Density-matrix bounds for H₂AsPH₂ as it twists about As–P, (6e, 6o)

The model geometry is Cs, with these bond lengths in Å: As–P 2.35; P–H1, P–H2 1.43; As–H3, As–H4 1.53. Angles: H1–P–As 93°, H3–As–P 92°. Dihedrals: H1–P–As–H3 179°, H2–P–As–H3 −89°. From there the two halves turn rigidly about As–P, until the dihedral H1–P–As–H3 is θ = 0°, 30°, 60°, 90°, 120°, 150° and 180°. At each point H is the Coulomb Hamiltonian of 6 electrons in the 6 natural orbitals of a singlet CASSCF/def2-SVP solution, with 23 inner orbitals kept full. This finite model is defined by its integrals in double precision, and its lower bounds say nothing about the continuum.

Orbitals at 180° (main atomic weights):
1: σ(P–H); P 3p 46%, H1/H2 1s 41%
2: σ(P–H); H1/H2 1s 53%, P 3p 45%
3: σ(As–P); As 4p 46%, P 3p 44%
4: σ*(As–P); As 4p 45%, P 3p 36%
5: σ*(P–H); P 3p 49%, H1 1s 23%
6: σ*(P–H); P 3p 35%, H2 1s 25%, H1 1s 24%

E(θ) is H's lowest singlet eigenvalue, in millihartree (mEh) from −2576.869 hartree. The correlation energy will mean its depth below the restricted Hartree–Fock solution of H that is reached from Φ, the closed-shell determinant of these orbitals with most weight in that state. How do the lower bounds hold up along this path, and do MP2 or coupled cluster fall below them?

Energy bounds are rounded outwards (lower ones down, upper ones up), and MP2, CCSD and CCSD(T) energies towards E. The bounds' gaps, and the percentages that follow, come from the printed numbers.

⟨H⟩ is linear in the one- and two-electron density matrices (the moments), so its minimum under conditions that every state obeys is a lower bound, here certified in interval arithmetic. The minimizing moments are called the optimum. With annihilators a, occupations n = a†a and their total N, ⟨B†B⟩ ≥ 0 for any linear combination B of monomials aa (D), a†a† (Q) or a†a (G). For aaa (T1) or a†aa (T2), the three-electron terms cancel in ⟨B†B + BB†⟩ ≥ 0. The moments are spin-invariant, and obey the sum rules ⟨X(N − 6)⟩ = ⟨XS_z⟩ = 0 for X = 1 or a†a.

Full CI gives the trial state Ψ, which is numerically exact, so the gaps below are the lower bounds' own slack.
θ | natural occupations | weight of Φ | correlation energy | E ≤
0° | 1.98 1.97 1.97 0.03 0.02 0.02 | 0.96 | 45.2 | −37.218
30° | 1.98 1.97 1.97 0.03 0.02 0.02 | 0.96 | 45.1 | −39.870
60° | 1.98 1.97 1.97 0.03 0.02 0.02 | 0.96 | 44.9 | −42.803
90° | 1.98 1.97 1.97 0.03 0.02 0.02 | 0.96 | 45.0 | −42.876
120° | 1.98 1.97 1.97 0.03 0.02 0.02 | 0.96 | 45.0 | −42.980
150° | 1.98 1.97 1.97 0.03 0.02 0.02 | 0.96 | 44.9 | −44.074
180° | 1.98 1.97 1.97 0.03 0.02 0.02 | 0.96 | 44.8 | −44.656

Lower bounds, with each gap as a share of the correlation energy:
θ | DQ | DQG | DQG+T1 | DQG+T1+T2
0° | −105.1 (150%) | −39.86 (5.8%) | −37.496 (0.62%) | −37.239 (0.046%)
30° | −108.0 (151%) | −42.47 (5.8%) | −40.146 (0.61%) | −39.890 (0.044%)
60° | −111.2 (152%) | −45.35 (5.7%) | −43.074 (0.60%) | −42.823 (0.045%)
90° | −111.2 (152%) | −45.41 (5.6%) | −43.141 (0.59%) | −42.897 (0.047%)
120° | −111.2 (152%) | −45.52 (5.6%) | −43.237 (0.57%) | −43.000 (0.044%)
150° | −112.2 (152%) | −46.62 (5.7%) | −44.325 (0.56%) | −44.094 (0.045%)
180° | −112.7 (152%) | −47.20 (5.7%) | −44.905 (0.56%) | −44.676 (0.045%)
mean seconds | 0.06 | 0.1 | 0.2 | 1.5

Next is the DQG optimum, uncertified. An eigenvalue is the least value of a condition's mean square over B with coefficients of norm 1 (– if above −10⁻⁵).
θ | DQG gap | largest difference from Ψ's occupations | T1 eigenvalue | T2 eigenvalue | gap closed by T1
0° | 2.642 | 0.0030 | −0.0033 | −0.0046 | 89%
30° | 2.60 | 0.0030 | −0.0032 | −0.0046 | 89%
60° | 2.547 | 0.0030 | −0.0031 | −0.0045 | 89%
90° | 2.534 | 0.0030 | −0.0030 | −0.0044 | 90%
120° | 2.54 | 0.0029 | −0.0029 | −0.0044 | 90%
150° | 2.546 | 0.0028 | −0.0028 | −0.0043 | 90%
180° | 2.544 | 0.0028 | −0.0028 | −0.0043 | 90%

At 0°, where the DQG gap is largest in mEh, Ψ has the leading weights |222000⟩ 0.963, |220200⟩ 0.0080, |112011⟩ 0.0062 (digits are occupations of that point's natural orbitals, in order). The DQG optimum violates T2, for example on orbitals 1 [σ(P–H)], 4 [σ*(As–P)] and 5, 6 [σ*(P–H)]. Take B₁ = a†₆↓a₅↑a₁↑, B₂ = a†₅↓a₄↑a₁↑ and B₃ = a†₅↓a₆↑a₁↑ (braces are anticommutators).
rounded mean of | Ψ | DQG
{B₁†, B₁} = n₁↑n₅↑(1−n₆↓) + (1−n₁↑)(1−n₅↑)n₆↓ = n₆↓ + n₁↑n₅↑ − n₁↑n₆↓ − n₅↑n₆↓ | 0.0086 | 0.0116
{B₂†, B₂} = n₁↑n₄↑(1−n₅↓) + (1−n₁↑)(1−n₄↑)n₅↓ | 0.0131 | 0.0106
{B₃†, B₃} = n₁↑(1−n₅↓)n₆↑ + (1−n₁↑)n₅↓(1−n₆↑) | 0.0059 | 0.0059
{B₁†, B₂} = −[n₁↑ + (1−n₁↑)]a†₅↑a†₅↓a₆↓a₄↑ = −a†₅↑a†₅↓a₆↓a₄↑ | −0.0015 | −0.0007
{B₁†, B₃} = −[n₁↑ + (1−n₁↑)]a†₅↑a†₅↓a₆↓a₆↑ = −a†₅↑a†₅↓a₆↓a₆↑ | −0.0052 | −0.0073
{B₂†, B₃} = [n₁↑(1−n₅↓) − (1−n₁↑)n₅↓]a†₄↑a₆↑ = (n₁↑ − n₅↓)a†₄↑a₆↑ | −0.0040 | −0.0058
For B = B₁ + B₂ + 2B₃, the last column gives ⟨B†B + BB†⟩ = 0.0116 + 0.0106 + 4×0.0059 − 2×0.0007 − 4×0.0073 − 4×0.0058 = −0.0080, against 0.0055 in Ψ. Alone, this 3×3 block gives E ≥ −39.72, closing 5.3% of the gap.

That optimum also violates T1, for example on orbitals 2 [σ(P–H)] and 5, 6 [σ*(P–H)]. Take B₁ = a₆↓a₆↑a₂↑ and B₂ = a₅↓a₅↑a₂↑.
rounded mean of | Ψ | DQG
{B₁†, B₁} = n₂↑n₆↑n₆↓ + (1−n₂↑)(1−n₆↑)(1−n₆↓) = 1 − n₂↑ − n₆↑ − n₆↓ + n₂↑n₆↑ + n₂↑n₆↓ + n₆↑n₆↓ | 0.0094 | 0.0111
{B₂†, B₂} = n₂↑n₅↑n₅↓ + (1−n₂↑)(1−n₅↑)(1−n₅↓) | 0.0039 | 0.0034
{B₁†, B₂} = [n₂↑ + (1−n₂↑)]a†₆↑a†₆↓a₅↓a₅↑ = a†₆↑a†₆↓a₅↓a₅↑ | 0.0052 | 0.0073
In the last column the cross term's size exceeds the Cauchy–Schwarz limit √(0.0111×0.0034) = 0.0061. For B = B₁ − 2B₂, ⟨B†B + BB†⟩ = 0.0111 + 4×0.0034 − 4×0.0073 = −0.0045, against 0.0042 in Ψ. Alone, this 2×2 block gives E ≥ −39.81, closing 1.9% of the gap.

At 180°, Ψ has the leading weights |222000⟩ 0.963, |220200⟩ 0.011, |112011⟩ 0.0080. The DQG optimum violates T1, for example on orbitals 2 [σ(P–H)] and 5, 6 [σ*(P–H)]. Take B₁ = a₆↓a₆↑a₂↑ and B₂ = a₅↓a₅↑a₂↑.
rounded mean of | Ψ | DQG
{B₁†, B₁} = n₂↑n₆↑n₆↓ + (1−n₂↑)(1−n₆↑)(1−n₆↓) = 1 − n₂↑ − n₆↑ − n₆↓ + n₂↑n₆↑ + n₂↑n₆↓ + n₆↑n₆↓ | 0.0089 | 0.0107
{B₂†, B₂} = n₂↑n₅↑n₅↓ + (1−n₂↑)(1−n₅↑)(1−n₅↓) | 0.0038 | 0.0035
{B₁†, B₂} = [n₂↑ + (1−n₂↑)]a†₆↑a†₆↓a₅↓a₅↑ = a†₆↑a†₆↓a₅↓a₅↑ | 0.0055 | 0.0075
In the last column the cross term's size exceeds the Cauchy–Schwarz limit √(0.0107×0.0035) = 0.0061. For B = B₁ − 2B₂, ⟨B†B + BB†⟩ = 0.0107 + 4×0.0035 − 4×0.0075 = −0.0053, against 0.0021 in Ψ. Alone, this 2×2 block gives E ≥ −47.11, closing 3.5% of the gap.

That optimum also violates T2, for example on orbitals 1, 2 [σ(P–H)] and 5, 6 [σ*(P–H)]. Take B₁ = a†₁↓a₆↑a₂↑ and B₂ = a†₂↓a₅↑a₂↑.
rounded mean of | Ψ | DQG
{B₁†, B₁} = (1−n₁↓)n₂↑n₆↑ + n₁↓(1−n₂↑)(1−n₆↑) = n₁↓ − n₁↓n₂↑ − n₁↓n₆↑ + n₂↑n₆↑ | 0.0088 | 0.0102
{B₂†, B₂} = n₂↑(1−n₂↓)n₅↑ + (1−n₂↑)n₂↓(1−n₅↑) | 0.0049 | 0.0035
{B₁†, B₂} = −[n₂↑ + (1−n₂↑)]a†₂↓a†₆↑a₅↑a₁↓ = −a†₂↓a†₆↑a₅↑a₁↓ | 0.0058 | 0.0068
In the last column the cross term's size exceeds the Cauchy–Schwarz limit √(0.0102×0.0035) = 0.0060. For B = B₁ − 2B₂, ⟨B†B + BB†⟩ = 0.0102 + 4×0.0035 − 4×0.0068 = −0.0030, against 0.0052 in Ψ. Alone, this 2×2 block gives E ≥ −47.16, closing 1.6% of the gap.

MP2, CCSD (iterated from the CISD amplitudes) and CCSD(T) are floating-point values for the same H, on the restricted Hartree–Fock solution that Φ relaxes to.
θ | HOMO–LUMO gap (hartree) | MP2 | CCSD | CCSD(T)
0° | 0.71 | −21.9 | −37.176 | −37.197
30° | 0.70 | −24.6 | −39.827 | −39.849
60° | 0.70 | −27.6 | −42.760 | −42.781
90° | 0.70 | −27.6 | −42.835 | −42.856
120° | 0.69 | −27.7 | −42.942 | −42.960
150° | 0.69 | −28.8 | −44.037 | −44.054
180° | 0.69 | −29.4 | −44.620 | −44.637
All the values shown lie above the upper bounds, and so above E.

One point's lower bound and another's upper bound enclose E(0°) − E(180°), which the trial energies put at 7.438.
conditions | at least | at most | width over that
DQG | −39.86 − (−44.656) = 4.796 | −37.218 − (−47.20) = 9.982 | 70%
DQG+T1 | −37.496 − (−44.656) = 7.16 | −37.218 − (−44.905) = 7.687 | 7.1%
DQG+T1+T2 | −37.239 − (−44.656) = 7.417 | −37.218 − (−44.676) = 7.458 | 0.55%
DQG+T1 proves that 180° is the lowest of these points in this orbital space, whereas DQG cannot rule out 60°, 90°, 120° or 150°.